Ground-state bootstrap of an anharmonic well in a magnetic field

A spinless particle of unit mass and charge moves in ℝ³, with ħ = 1, in a uniform field B = 4 along z. H = ½(p − A)² + V, with A = ½B(−y, x, 0) and
  V = 0.25(x² − 1)² + 0.5(y − x²/2)² + 2z² + 2x²z².
Bound the ground energy E₀ on both sides.

Bounds, including those on trial energies, are rounded outwards (lower ones down, upper ones up). Widths, growth factors and percentages come from the printed numbers, and keep two significant digits.

Expanded,
  H = 0.5p_x² + 0.5p_y² + 0.5p_z² − 2xp_y + 2yp_x + 0.375x⁴ + 2x²z² − 0.5x²y + 1.5x² + 2.5y² + 2z² + 0.25.
Means are averaged over the symmetries z → −z; x → −x with complex conjugation. The equations of motion are
  i[H, x] = p_x + 2y
  i[H, y] = p_y − 2x
  i[H, z] = p_z
  i[H, p_x] = 2p_y − 1.5x³ − 4xz² + xy − 3x
  i[H, p_y] = −2p_x + 0.5x² − 5y
  i[H, p_z] = −4x²z − 4z
and stationarity gives
  O = x: ⟨p_x⟩ + 2⟨y⟩ = 0
  O = p_y: −2⟨p_x⟩ + 0.5⟨x²⟩ − 5⟨y⟩ = 0
  O = xy: ⟨xp_y⟩ + ⟨yp_x⟩ − 2⟨x²⟩ + 2⟨y²⟩ = 0
  O = xp_x: ⟨p_x²⟩ + 2⟨xp_y⟩ + 2⟨yp_x⟩ − 1.5⟨x⁴⟩ − 4⟨x²z²⟩ + ⟨x²y⟩ − 3⟨x²⟩ = 0
  O = yp_y: ⟨p_y²⟩ − 2⟨xp_y⟩ − 2⟨yp_x⟩ + 0.5⟨x²y⟩ − 5⟨y²⟩ = 0
No operator lowers the ground energy, so ⟨O†[H, O]⟩ ≥ 0:
  O = x − iy: −⟨xp_y⟩ + ⟨yp_x⟩ + 2⟨x²⟩ + 2⟨y²⟩ + 1 ≥ 0
  O = p_x + ip_y: −2⟨p_x²⟩ − 2⟨p_y²⟩ + 1.5⟨x³p_y⟩ + 4⟨xz²p_y⟩ + 0.5⟨x²p_x⟩ − ⟨xyp_y⟩ + 3⟨xp_y⟩ − 5⟨yp_x⟩ + 2.25⟨x²⟩ + 2⟨z²⟩ − 0.5⟨y⟩ + 4 ≥ 0
  O = p_x − ip_y: 2⟨p_x²⟩ + 2⟨p_y²⟩ − 1.5⟨x³p_y⟩ − 4⟨xz²p_y⟩ − 0.5⟨x²p_x⟩ + ⟨xyp_y⟩ − 3⟨xp_y⟩ + 5⟨yp_x⟩ + 2.25⟨x²⟩ + 2⟨z²⟩ − 0.5⟨y⟩ + 4 ≥ 0
  O = p_x − ix: −⟨p_x²⟩ + 2⟨xp_y⟩ − 2⟨yp_x⟩ − 1.5⟨x⁴⟩ − 4⟨x²z²⟩ + ⟨x²y⟩ − 0.75⟨x²⟩ + 2⟨z²⟩ − 0.5⟨y⟩ + 2 ≥ 0
  O = p_z − iz: −⟨p_z²⟩ − 4⟨x²z²⟩ + 2⟨x²⟩ − 4⟨z²⟩ + 2.5 ≥ 0
Products of x and p are Weyl-ordered.

The lowest Landau level and V ≥ 0 give E₀ ≥ 2. With mixed moments, H equals 3.04 + 2x²z² + Σ v†Gv, where the positive pivots of G's Gaussian elimination show that it is a sum of squares:
  v = (ip_y, p_x, y, x², ix, 1), G = [0.5, 0.4806, 1.097, −0.0681, −1, 0; 0.4806, 0.5, 1, 0, −0.9798, 0; 1.097, 1, 2.5, −0.25, −2.168, 0; −0.0681, 0, −0.25, 0.375, 0.1041, −0.2554; −1, −0.9798, −2.168, 0.1041, 2.0108, 0; 0, 0, 0, −0.2554, 0, 0.285], pivots ≈ 0.50, 0.038, 0.015, 0.25, 0.0017, 0.024
    v†Gv = 0.5p_x² + 0.5p_y² − 2xp_y + 2yp_x + 0.375x⁴ − 0.5x²y + 1.5x² + 2.5y² − 1.7918
  v = (ip_z, z), G = [0.5, 0.9982; 0.9982, 2], pivots ≈ 0.50, 0.0072
    v†Gv = 0.5p_z² + 2z² − 0.9982
So E₀ ≥ 3.04.

By themselves, squares O†O with O above weight 2 add nothing, since their leading terms can't cancel. They count in the rows that impose both ⟨O†O⟩ ≥ 0 and ⟨O†[H, O]⟩ ≥ 0. The weights are 1 for x and z and 2 for y and each momentum. The table has the least and greatest ⟨H⟩ that the constraints allow, for all O up to a weight, from exactly checked semidefinite duals. The width between them is relative to E₀ − min V ≈ 3.41.

constraints | free moments | lower | upper | width | seconds
squares only | 18 | 3.06 | none | — | 0.07
both, weight 2 | 10 | 3.06 | 3.94 | 0.26 | 0.1
both, weight 3 | 30 | 3.4048 | 3.450 | 0.013 | 0.3
both, weight 4 | 65 | 3.407220 | 3.40739 | 5.0×10⁻⁵ | 2
both, weight 5 | 139 | 3.40723991 | 3.4072436 | 1.1×10⁻⁶ | 22

A trial state with 24 oscillator states a mode gives E₀ ≤ 3.40724026. With constraints left out at weight 4, each bound's distance from the opposite end of the best interval, [3.40723991, 3.40724026], grows by the factor in brackets:

restriction | lower | upper
momenta appear in no product | 3.392 (×750) | 3.62 (×1400)
no product of two momenta | 3.40663 (×30) | 3.4097 (×16)
no O above weight 2 mixes variables | 3.359 (×2400) | 3.70 (×2000)
⟨O†[H, O]⟩ ≥ 0 only to weight 3, stationarity kept | 3.4048 (×120) | 3.440 (×220)
⟨O†O⟩ only to weight 3 | 3.4058 (×71) | 3.4104 (×21)

With ⟨H⟩ at most the trial state's energy, the constraints bound other means, beside uncertified values.

mean of | certified at weight 4 | an optimum with squares only
L = xp_y − yp_x | [0.06352, 0.06410] | 1.86
x² + y² | [0.48586, 0.48617] | 1.41
y | [0.12793, 0.12813] | 0.51
x² − y² | [0.02585, 0.02633] | 0.62
(x² + y²)² | [0.4830, 0.4847] | not fixed

The trial states (x + iy)ᵐ exp(−(x² + y²)/4v − z²/0.84) have energies
  m = 0: 0.25/v + 2657/2100 + 4.42v + 1.125v² ≤ 3.429 at v = 0.23
  m = 1: 0.5/v − 1543/2100 + 8.84v + 3.375v² ≤ 3.647 at v = 0.22
At B = 0, weight 4 and a trial state put the ground energy in [2.167251, 2.167266], so the diamagnetic shift is in [1.2399739, 1.2399893]. Keeping the zero-field state adds B²⟨x² + y²⟩/8 ≈ 2.070, which is 67% above the shift's upper bound. In other fields, at weight 4:

B | E₀ | ⟨xp_y − yp_x⟩
2 | [2.57530, 2.57554] | [0.0488, 0.0495]
6 | [4.34661, 4.34675] | [0.0814, 0.0833]
8 | [5.31783, 5.31796] | [0.1027, 0.1053]